Stacking of close-packed layers, with J₁, J₂, J₄ and K

An infinite stack of close-packed layers has each layer in position A, B or C, unlike the one below. Let σᵢ = +1 if the step to layer i is A→B, B→C or C→A, and −1 otherwise. The energy is the sum over i of w = −J₁σᵢ₋₁σᵢ − J₂σᵢ₋₂σᵢ − J₄σᵢ₋₄σᵢ − Kσᵢ₋₅σᵢ₋₄σᵢ₋₁σᵢ. Bound the least energy per layer, E₀, over all sequences, for (J₁, J₂, J₄, K) = (−3, 6, −2, −4), (−3, −2, −1, −1) and (−2, −3, −1, 2).

Call a layer h if its two neighbours have the same position, and c otherwise. Then σ changes sign exactly at the h layers, so the letters fix every term. A sequence is a walk v → v′ on 16 states, the last four symbols, and w(x) is the cost of appending x. For any function u, u(v′) − u(v) telescopes, so E₀ ≥ min [w + u(v′) − u(v)] over all steps. Any cycle's mean cost is an upper bound, and the best u reaches the minimum mean cycle.

For (−3, 6, −2, −4), no step is cheaper than appending h to cchh, so E₀ ≥ −3 − 6 − 2 − 4 = −15.

v | w(c) | w(h)
cccc | 3 | −3
ccch | 11 | −11
cchc | −1 | 1
cchh | 15 | −15
chcc | −1 | 1
chch | 15 | −15
chhc | 3 | −3
chhh | 11 | −11
hccc | −5 | 5
hcch | 3 | −3
hchc | −9 | 9
hchh | 7 | −7
hhcc | −9 | 9
hhch | 7 | −7
hhhc | −5 | 5
hhhh | 3 | −3

Write the state as abde, with c = +1 and h = −1. A linear program finds the best polynomial u of each degree.
Karp's algorithm finds the cycle (cccchhhh) = 24R, which gives E₀ ≤ −7. Gaps are relative to the full range of the energy per layer, from the minimum to the maximum mean cycle, 19.
Degree 1, 4 coefficients: u = (−6a − 3b)/2 gives E₀ ≥ −12, a gap of 26%.
Degree 2, 10 coefficients: u = (ab + 6bd + 7de − 3a − 3b − 3d − 3e)/2 gives E₀ ≥ −7. Then no excess Δ = w + u(v′) − u(v) + 7 is negative:

v | u | Δ(c) | Δ(h)
cccc | 1 | 10 | 0
ccch | −3 | 12 | 0
cchc | −9 | 12 | 10
cchh | 1 | 20 | 0
chcc | −3 | 12 | 10
chch | −7 | 22 | 2
chhc | −1 | 12 | 2
chhh | 9 | 12 | 0
hccc | 3 | 0 | 6
hcch | −1 | 2 | 6
hchc | −7 | 2 | 16
hchh | 3 | 10 | 6
hhcc | 1 | 0 | 14
hhch | −3 | 10 | 6
hhhc | 3 | 0 | 6
hhhh | 13 | 0 | 4

Δ vanishes along hhhh → hhhc → hhcc → hccc → cccc → ccch → cchh → chhh → hhhh, which repeats (cccchhhh), the polytype 24R with layers ABCABCBCBCABCACACABCABAB, so E₀ = (2K − J₂)/2 = −7. No other cycle ties. A cheapest fault, …(cccchhhh) h (cccchhhh)…, pays 4 on hhhh → hhhh. Now vary J₂ alone. As E₀ is concave, certificates at the crossings and limits (not shown) prove the whole table.

a ground state | E₀ | range
(ch) = 4H | 6 + J₂ | J₂ ≤ −43/2
(chchh) = 10H | (3J₂ − 13)/5 | −43/2 ≤ J₂ ≤ −14
(cchchhch) = 8H | (J₂ − 8)/2 | −14 ≤ J₂ ≤ 0
(cccchhhh) = 24R | (−8 − J₂)/2 | 0 ≤ J₂ ≤ 14
(h) = 2H | 3 − J₂ | J₂ ≥ 14

For (−3, −2, −1, −1), no step is cheaper than appending h to cccc, so E₀ ≥ −3 − 2 − 1 − 1 = −7.

v | w(c) | w(h)
cccc | 7 | −7
ccch | 1 | −1
cchc | 5 | −5
cchh | 3 | −3
chcc | 5 | −5
chch | 3 | −3
chhc | 7 | −7
chhh | 1 | −1
hccc | 5 | −5
hcch | −1 | 1
hchc | 3 | −3
hchh | 1 | −1
hhcc | 3 | −3
hhch | 1 | −1
hhhc | 5 | −5
hhhh | −1 | 1

Karp's algorithm finds the cycle (chh) = 9R, which gives E₀ ≤ −7/3. Gaps are relative to the full range, 28/3.
Degree 1, 4 coefficients: u = −3e/2 gives E₀ ≥ −4, a gap of 18%.
Degree 2, 10 coefficients: u = (−7a − 8b − 10d − 11e − ab − ad − ae − 7bd − 6de)/6 gives E₀ ≥ −7/3. Then no excess Δ = w + u(v′) − u(v) + 7/3 is negative:

v | u | Δ(c) | Δ(h)
cccc | −26/3 | 28/3 | 4/3
ccch | −8/3 | 16/3 | 16/3
cchc | −2/3 | 14/3 | 2/3
cchh | 4/3 | 4 | 0
chcc | −10/3 | 16/3 | 2/3
chch | 8/3 | 14/3 | 0
chhc | 0 | 26/3 | 0
chhh | 2 | 10/3 | 8/3
hccc | −16/3 | 4 | 0
hcch | 0 | 2/3 | 14/3
hchc | 2 | 0 | 0
hchh | 10/3 | 0 | 0
hhcc | −2/3 | 2/3 | 0
hhch | 14/3 | 2/3 | 0
hhhc | 2 | 14/3 | 0
hhhh | 10/3 | 0 | 10/3

Δ vanishes along hchh → chhc → hhch → hchh, which repeats (chh), the polytype 9R with layers ABCBCACAB, so E₀ = (J₁ + J₂ + J₄ + K)/3 = −7/3. No other cycle ties. A cheapest fault, …(chh) chchh (chh)…, pays 2/3 on hhch → hchc. Now vary J₂ alone.

a ground state | E₀ | range
(ch) = 4H | 2 + J₂ | J₂ ≤ −15/2
(chchh) = 10H | (3J₂ − 5)/5 | −15/2 ≤ J₂ ≤ −5/2
(chh) = 9R | (J₂ − 5)/3 | −5/2 ≤ J₂ ≤ −1
(chhhh) = 15R | (−11 − J₂)/5 | −1 ≤ J₂ ≤ 3/2
(h) = 2H | −1 − J₂ | J₂ ≥ 3/2

For (−2, −3, −1, 2), no step is cheaper than appending h to hccc, so E₀ ≥ −2 − 3 − 1 − 2 = −8.

v | w(c) | w(h)
cccc | 4 | −4
ccch | −4 | 4
cchc | 2 | −2
cchh | −2 | 2
chcc | 2 | −2
chch | −2 | 2
chhc | 4 | −4
chhh | −4 | 4
hccc | 8 | −8
hcch | 0 | 0
hchc | 6 | −6
hchh | 2 | −2
hhcc | 6 | −6
hhch | 2 | −2
hhhc | 8 | −8
hhhh | 0 | 0

Karp's algorithm finds the cycle (ch) = 4H, which gives E₀ ≤ −4. Gaps are relative to the full range, 8.
Degree 1, 4 coefficients: u = a + d gives E₀ ≥ −6, a gap of 25%.
Degree 2, 10 coefficients: u = ab + ae − e gives E₀ ≥ −4. Then no excess Δ = w + u(v′) − u(v) + 4 is negative:

v | u | Δ(c) | Δ(h)
cccc | 1 | 8 | 0
ccch | 1 | 0 | 8
cchc | 1 | 4 | 0
cchh | 1 | 0 | 4
chcc | −1 | 4 | 4
chch | −1 | 0 | 8
chhc | −1 | 8 | 4
chhh | −1 | 0 | 12
hccc | −3 | 16 | 0
hcch | 1 | 4 | 4
hchc | −3 | 12 | 0
hchh | 1 | 4 | 0
hhcc | −1 | 8 | 0
hhch | 3 | 0 | 0
hhhc | −1 | 12 | 0
hhhh | 3 | 0 | 4

Δ vanishes along chch → hchc → chch, which repeats (ch), the polytype 4H with layers ABCB, so E₀ = J₂ − J₄ − K = −4. The only other such cycle, (chhh) = 8H, shares no state with it, so there is no residual entropy. Now vary J₂ alone.

a ground state | E₀ | range
(ch) = 4H | J₂ − 1 | J₂ ≤ −3
(chhh) = 8H | −4 | −3 ≤ J₂ ≤ 1
(h) = 2H | −3 − J₂ | J₂ ≥ 1